Comparing four minima of two electrons on charges 1/2, 3/2, 1/2 and 1/2

Two electrons move in the continuum around fixed charges 3/2, 1/2, 1/2 and 1/2. In atomic units Ĥ has their kinetic energy and all Coulomb energies, including C/R among the centres. E(R) is the lowest level of the symmetry named:
(a) X(1), X(2), X(3) and X(4) lie on a line in that order, with spacing R, with charges (1/2, 3/2, 1/2, 1/2): ¹Σ⁺ (totally symmetric) of C∞v
(b) X(1), X(2), X(3) and X(4) lie on a line in that order, with spacing R, with charges (3/2, 1/2, 1/2, 1/2): ¹Σ⁺ (totally symmetric) of C∞v
(c) X(2), X(3) and X(4) form an equilateral triangle, at a distance R from X(1) at its centre, with charges (3/2, 1/2, 1/2, 1/2): ¹A₁′ of D3h
(d) X(1), X(2), X(3) and X(4) form a regular tetrahedron of edge R, with charges (3/2, 1/2, 1/2, 1/2): ¹A₁ of C3v
How do their minima over R compare?

Bounds are rounded outwards (lower ones down, upper ones up). Differences between minima and their percentages come from the printed bounds.

At sizes chosen from an uncertified scan of each curve, correlated Gaussians give upper bounds. Lower bounds come from Bazley's projection of the repulsion, or from Temple's inequality weighted by the inverse kinetic energy, with Bazley's bound on the next level of the same symmetry. Near each minimum:

curve | C | enclosures of E at sizes R
(a) | (1/4)/1 + 2·(3/4)/1 + (1/4)/2 + (3/4)/2 + (1/4)/3 ≈ 2.333 | [−1.5406104, −1.5405939] at 2.06, [−1.5406405, −1.5406230] at 2.09, [−1.5406103, −1.5405943] at 2.115
(b) | 2·(1/4)/1 + (3/4)/1 + (1/4)/2 + (3/4)/2 + (3/4)/3 = 2 | [−1.4372082, −1.4371774] at 2.19, [−1.4372721, −1.4372413] at 2.27, [−1.4372191, −1.4371876] at 2.33
(c) | 3·(3/4)/1 + 3·(1/4)/1.732 ≈ 2.683 | [−1.59094580, −1.59093825] at 2.065, [−1.59095740, −1.59095018] at 2.08, [−1.59094716, −1.59093809] at 2.095
(d) | 3·(1/4)/1 + 3·(3/4)/1 = 3 | [−1.53343903, −1.53343539] at 2.096, [−1.53345312, −1.53344668] at 2.11, [−1.53343991, −1.53343378] at 2.125

Scaling lengths by R turns R²Ĥ into a kinetic energy plus R times a fixed potential, so R²E is concave and lies above its chords. The chords through those sizes bound the minimum, and chords through further ones, which are not listed, show that E is higher in the rest of the range given. Where that range is open at one end or both, bounds without the electrons' repulsion cover what remains. A minimum over less than all R may be only local.

curve | sizes solved | range | R at the minimum | minimum | above (c)
(a) | 21 | R ≤ 10.8 | 2.06 to 2.115 | [−1.540707, −1.5406230] | [0.05024318, 0.0503502] (±0.11%)
(b) | 28 | R ≤ 4.65 | 2.19 to 2.33 | [−1.437704, −1.4372413] | [0.15324618, 0.1537319] (±0.16%)
(c) | 20 | R ≤ 10 | 2.065 to 2.095 | [−1.5909732, −1.59095018] | —
(d) | 18 | R ≤ 8.5 | 2.096 to 2.125 | [−1.5334663, −1.53344668] | [0.05748388, 0.05752652] (±0.037%)

The minima are ordered (c) < (a) < (d) < (b). At R = 2.08, (c) is at least 0.05024318 below each of the others anywhere in its range. Nothing is proved about other shapes.